Stability against breakup of charges (+3, −2, −3, +2) of masses (∞, 10, 5, 1)

Four point charges move in continuous three-dimensional space, with H = Σ pᵢ²/2mᵢ + Σᵢ<ⱼ qᵢqⱼ/rᵢⱼ and ħ = 1. Particles 1 to 4 have charges +3, −2, −3, +2 and masses ∞, 10, 5, 1. E is the bottom of the spectrum. Labels such as 12 name groups of particles. Is there a bound state, and by how much?

All bounds are rounded outwards (lower ones down, upper ones up), with T and the required −V rounded up. Percentages come from the printed numbers and, except the first trial function's, are rounded down.

By the HVZ theorem the continuum starts at the lowest breakup into two fragments. A trial energy proves binding only against lower bounds on those. A fragment with no attraction counts as 0, and a pair with attraction −g/r and ν = 1/mᵢ + 1/mⱼ has −g²/(2ν). Triples are bounded below by a verified local energy (Barta) or by their pairs. Upper bounds come from Gaussians or from their own breakups. Rounded outwards:
12: g = 6, ν = 0.1, energy −180
13: g = 9, ν = 0.2, energy −202.5
24: g = 4, ν = 1.1, energy [−7.273, −7.272]
34: g = 6, ν = 1.2, energy −15
123: [−228.831, −227.856], at least 12% below its pair 13
124: [−180.210, −180.000], not shown to be below its pair 12
134: [−202.829, −202.500], not shown to be below its pair 13
234: [−15.026, −15.000], not shown to be below its pair 34

The breakups are:
fragments | their charges | energy
123 + 4 | −2, +2 | [−228.831, −227.856]
13 + 24 | 0, 0 | [−209.773, −209.772]
134 + 2 | +2, −2 | [−202.829, −202.500]
12 + 34 | +1, −1 | −195
124 + 3 | +3, −3 | [−180.210, −180.000]
234 + 1 | −3, +3 | [−15.026, −15.000]
14 + 23 | +5, −5 | 0
The lowest is 123 + 4. If the lowest breakup has oppositely charged fragments, their 1/r tail binds them. So it's enough to get below the breakups whose fragments aren't oppositely charged, which lie at or above −209.773 (13 + 24). The fragments 123 + 4 already do, so the system is bound whatever a trial function gives.

A first trial function is exp(−Σ aᵢⱼrᵢⱼ²), with a₁₂ = 950, a₁₃ = 110, a₂₄ = 2.0, a₃₄ = 1.7 and the rest zero. Its kinetic energy is (3/2)Σaν ≈ (3/2)(950 × 0.1 + 110 × 0.2 + 2.0 × 1.1 + 1.7 × 1.2) ≈ 181.9. Each ⟨1/r⟩ is √(8/(πΩ)), where Ω is the pair's resistance in a network of conductances aᵢⱼ: Ω₁₂ = 0.001052, Ω₁₃ = 0.009016, Ω₁₄ = 0.2725, Ω₂₃ = 0.01005, Ω₂₄ = 0.2724, Ω₃₄ = 0.2732. The potential energy is −6 × 49.20 − 9 × 16.81 + 6 × 3.057 + 6 × 15.92 − 4 × 3.058 − 6 × 3.053 ≈ −363.2. The total, about −181.3, is 21% short of −228.831.

Sums of such Gaussians, with every aᵢⱼ locally optimized as a random search adds terms, under a growing cap on their widths, give in ball arithmetic the upper bounds U. Margins are relative, and rounded down.
Gaussians | U | margin below −228.831 | below −227.856 (no proof) | seconds
1 | −182.9 | −20.1% | −19.8% | 0.02
3 | −220.2 | −3.78% | −3.37% | 0.06
8 | −232.2 | 1.47% | 1.90% | 0.2
20 | −234.759 | 2.59% | 3.02% | 0.7
60 | −235.450 | 2.89% | 3.33% | 2.2
200 | −235.518 | 2.92% | 3.36% | 12

U first passes −228.831 with eight Gaussians. The system is bound, by at least 6.68. A separate splitting of H into triples gives E ≥ −241.83, so the binding energy is at most 14.0.

In the last trial state (⟨1/r⟩ is rounded so as to raise the energy, and ⟨r⟩ is uncertified):
pairs | qᵢqⱼ | ⟨1/r⟩ | ⟨r⟩ | ⟨r⟩ of the pair alone
12 | −6 | 48.078 | 0.0346 | 0.0250
13 | −9 | 31.693 | 0.0520 | 0.0333
14 | +6 | 3.7117 | 0.393 | –
23 | +6 | 19.612 | 0.0689 | –
24 | −4 | 3.7064 | 0.395 | 0.413
34 | −6 | 3.7402 | 0.396 | 0.300
Its potential energy is thus V ≤ −471.02, and its kinetic energy is found to be T ≤ 1211.8/m₂ + 535.89/m₃ + 7.1677/m₄. For other masses the same state, best dilated, gives E ≤ −V²/(4T). That proves binding if it's below each breakup whose fragments don't have opposite charges, since a 1/r tail binds any that do. For example:
change | T | E ≤ | those breakups ≥ | verdict
m₂ × 0.5 | 356.71 | −155.49 | −209.17 (13 + 24) | undecided
m₂ × 0.9 | 249.00 | −222.75 | −209.70 (13 + 24) | bound
m₂ × 1.1 | 224.51 | −247.04 | −209.84 (13 + 24) | bound
m₂ × 2 | 174.94 | −317.05 | −210.12 (13 + 24) | bound
m₃ × 0.5 | 342.71 | −161.84 | −108.53 (13 + 24) | bound
m₃ × 0.9 | 247.44 | −224.15 | −189.53 (13 + 24) | bound
m₃ × 1.1 | 225.79 | −245.64 | −230.03 (13 + 24) | bound
m₃ × 2 | 181.94 | −304.85 | −412.28 (13 + 24) | undecided
m₄ × 0.5 | 242.70 | −228.53 | −206.31 (13 + 24) | bound
m₄ × 0.9 | 236.33 | −234.69 | −209.11 (13 + 24) | bound
m₄ × 1.1 | 234.88 | −236.14 | −210.43 (13 + 24) | bound
m₄ × 2 | 231.95 | −239.12 | −215.84 (13 + 24) | bound
At the original masses it's enough that −V ≥ 464.32 > √(4 × 235.53 × 228.831). The repulsions add up to at most 140.0 and can only raise thresholds, so they could all be 4.7% stronger.